One electron on the bare nuclei of C₅H₆ (SMILES C=C=CC=C)

The 11 nuclei of C₅H₆ are fixed by this idealized Z-matrix, in bohr and degrees:
C1
C2 C1 2.45
C3 C2 2.45 C1 180
C4 C3 2.7 C2 122
C5 C4 2.55 C3 123 C2 180
H6 C1 2.05 C2 121 C4 90
H7 C1 2.05 C2 121 H6 180
H8 C3 2.05 C2 119 C4 180
H9 C4 2.05 C3 117 C2 0
H10 C5 2.05 C4 122 C3 0
H11 C5 2.05 C4 120 C3 180
One nonrelativistic electron in ℝ³ has H = −½Δ − Σ Zᵢ/rᵢ in atomic units. We enclose the deepest levels of this ion, C₅H₆³⁵⁺.

Bounds are rounded outwards (lower ones down, upper ones up). Percentages come from the printed numbers.

Near a nucleus Z, the other 10 attract by Φ + U₁ + U₂ + …, where the multipole Uₗ has the angular mean square (Mₗrˡ)²/(2l+1), so M₁ is the field. Its 1s level should be near e = −Z²/2 − Φ. Distances are shown rounded, but all sums use them unrounded.
C1: Φ = 6/2.45 + 6/4.9 + 6/6.73 + 6/9.18 + 2×1/2.05 + 1/6.16 + 1/6.65 + 1/10.0 + 1/10.7 ≈ 6.700, so e ≈ −24.700. The fields, 1.0 from C2, 0.25 from C3, 0.24 from H6, 0.24 from H7 and 6 more, combine to M₁ = 1.26; M₂ = 0.487 and M₃ = 0.244.
C2: Φ = 2×6/2.45 + 6/4.51 + 6/6.84 + 2×1/3.92 + 1/3.88 + 1/4.94 + 1/7.57 + 1/8.49 ≈ 8.327, so e ≈ −26.327. The fields, 1.0 from C1, 1.0 from C3, 0.30 from C4, 0.13 from C5 and 6 more, combine to M₁ = 0.424; M₂ = 0.912 and M₃ = 0.018.
C3: Φ = 6/4.9 + 6/2.45 + 6/2.7 + 6/4.61 + 2×1/6.21 + 1/2.05 + 1/4.06 + 1/5.13 + 1/6.46 ≈ 8.601, so e ≈ −26.601. The fields, 1.0 from C2, 0.82 from C4, 0.28 from C5, 0.25 from C1 and 6 more, combine to M₁ = 0.839; M₂ = 0.587 and M₃ = 0.281.
C4: Φ = 6/6.73 + 6/4.51 + 6/2.7 + 6/2.55 + 2×1/7.93 + 1/4.11 + 1/2.05 + 1/4.03 + 1/3.99 ≈ 8.280, so e ≈ −26.280. The fields, 0.92 from C5, 0.82 from C3, 0.30 from C2, 0.24 from H9 and 6 more, combine to M₁ = 0.740; M₂ = 0.548 and M₃ = 0.251.
C5: Φ = 6/9.18 + 6/6.84 + 6/4.61 + 6/2.55 + 2×1/10.4 + 1/5.09 + 1/3.99 + 2×1/2.05 ≈ 6.799, so e ≈ −24.799. The fields, 0.92 from C4, 0.28 from C3, 0.24 from H10, 0.24 from H11 and 6 more, combine to M₁ = 1.23; M₂ = 0.449 and M₃ = 0.213.

Cutting space into disjoint balls and their exterior, with Neumann conditions, lowers every level. For a nucleus alone in a ball of radius d, the slopes of hydrogen's regular s and p solutions at Zd give floors, in units of Z²: C (d = 0.9) has its first two levels above −0.504×36 and −0.183×36; H (d = 0.6) has no level under −2.557. In C3's ball the others attract by at most Σ Z/(distance − 0.9) ≈ 6/4 + 6/1.55 + 6/1.8 + 6/3.71 + 2×1/5.31 + 1/1.15 + 1/3.16 + 1/4.23 + 1/5.56, which rounds up to 12.3. The exterior's potential is harmonic, so it is lowest on some ball's surface. For each ball, here are that attraction, the floors under its first two levels, and the floor under the potential on its surface.
ball | others | first | second | surface
C1, C5 | 9.5 | −27.7 | −16.1 | −16.2
C2 | 12.0 | −30.2 | −18.6 | −18.7
C3 | 12.3 | −30.5 | −18.9 | −19.0
C4 | 11.8 | −30.0 | −18.4 | −18.5
H8 (the worst H) | 11.0 | −13.6 | – | −12.7
So at most 5 levels lie under ρ = −19, set by C3's surface, and the ground energy is at least −30.5, against −648 for the united atom.

With that count, Temple's lower bound lies about σ²/(−19 − e) under the energy of a trial function with variance σ². A plain 1s has σ² ≈ M₁²/Z² + 9M₂²/2Z⁴ + 45M₃²/Z⁶. The factor 1 + Σ Uₗ(1/(lZ²) + r/((l+1)Z)), over l ≤ L, cancels those multipoles and gains about 9M₁²/4Z⁴ + 15M₂²/2Z⁶ + 525M₃²/8Z⁸.
C1: σ² ≈ 1.26²/36 + 0.487²/288 + 0.244²/1037 ≈ 0.045, and with every remainder bounded it is at most 0.046, costing 0.046/5.70 = 0.0081. Polarizing gains 0.0028 + 3.8×10⁻⁵ + 2.3×10⁻⁶, and leaves σ² ≤ 0.0014, 0.00019, 9.9×10⁻⁵ for L = 1, 2, 3.
C2: σ² ≈ 0.424²/36 + 0.912²/288 + 0.018²/1037 ≈ 0.0079, and with every remainder bounded it is at most 0.0081, costing 0.0081/7.33 = 0.0011. Polarizing gains 0.00031 + 0.00013 + 1.3×10⁻⁸, and leaves σ² ≤ 0.0031, 2.9×10⁻⁵, 2.8×10⁻⁵ for L = 1, 2, 3.
C3: σ² ≈ 0.839²/36 + 0.587²/288 + 0.281²/1037 ≈ 0.021, and with every remainder bounded it is at most 0.022, costing 0.022/7.60 = 0.0029. Polarizing gains 0.0012 + 5.5×10⁻⁵ + 3.1×10⁻⁶, and leaves σ² ≤ 0.0014, 0.00014, 2.7×10⁻⁵ for L = 1, 2, 3.
C4: σ² ≈ 0.740²/36 + 0.548²/288 + 0.251²/1037 ≈ 0.016, and with every remainder bounded it is at most 0.017, costing 0.017/7.28 = 0.0023. Polarizing gains 0.00095 + 4.8×10⁻⁵ + 2.5×10⁻⁶, and leaves σ² ≤ 0.0012, 9.8×10⁻⁵, 1.8×10⁻⁵ for L = 1, 2, 3.
C5: σ² ≈ 1.23²/36 + 0.449²/288 + 0.213²/1037 ≈ 0.043, and with every remainder bounded it is at most 0.043, costing 0.043/5.80 = 0.0074. Polarizing gains 0.0026 + 3.2×10⁻⁵ + 1.8×10⁻⁶, and leaves σ² ≤ 0.0012, 0.00015, 8.3×10⁻⁵ for L = 1, 2, 3.

Lehmann's method treats the 5 functions together: if (H−λ)(H−ρ) is negative on the span of m of them, m levels lie between λ and ρ. Terms between sites are bounded by Cauchy–Schwarz. This and Ritz's upper bounds take 0.6 s of interval arithmetic. The table has each level's enclosure without polarization, its widths before rounding as L grows, and the best enclosure.
level | near | L=0 | widths at L=1, 2, 3 | best | width/Φ
1 | C3 | [−26.6043, −26.6014] | 0.0002, 3×10⁻⁵, 1×10⁻⁵ | [−26.60271, −26.60269] | 0.0002%
2 | C2 | [−26.3277, −26.3265] | 0.0004, 1×10⁻⁵, 1×10⁻⁵ | [−26.32704, −26.32702] | 0.0002%
3 | C4 | [−26.2825, −26.2801] | 0.0002, 2×10⁻⁵, 4×10⁻⁶ | [−26.281175, −26.281170] | 6×10⁻⁵%
4 | C5 | [−24.8067, −24.7992] | 0.0002, 3×10⁻⁵, 1×10⁻⁵ | [−24.80198, −24.80196] | 0.0003%
5 | C1 | [−24.7078, −24.6997] | 0.0002, 3×10⁻⁵, 2×10⁻⁵ | [−24.70264, −24.70261] | 0.0004%

The C levels spread over at least 1.90, from C3 up to C1. To more digits C1's e is in [−24.6997904, −24.6997903], so level 5 lies between 0.00281 and 0.00285 below it. The balls' −30.5 was 15% too low.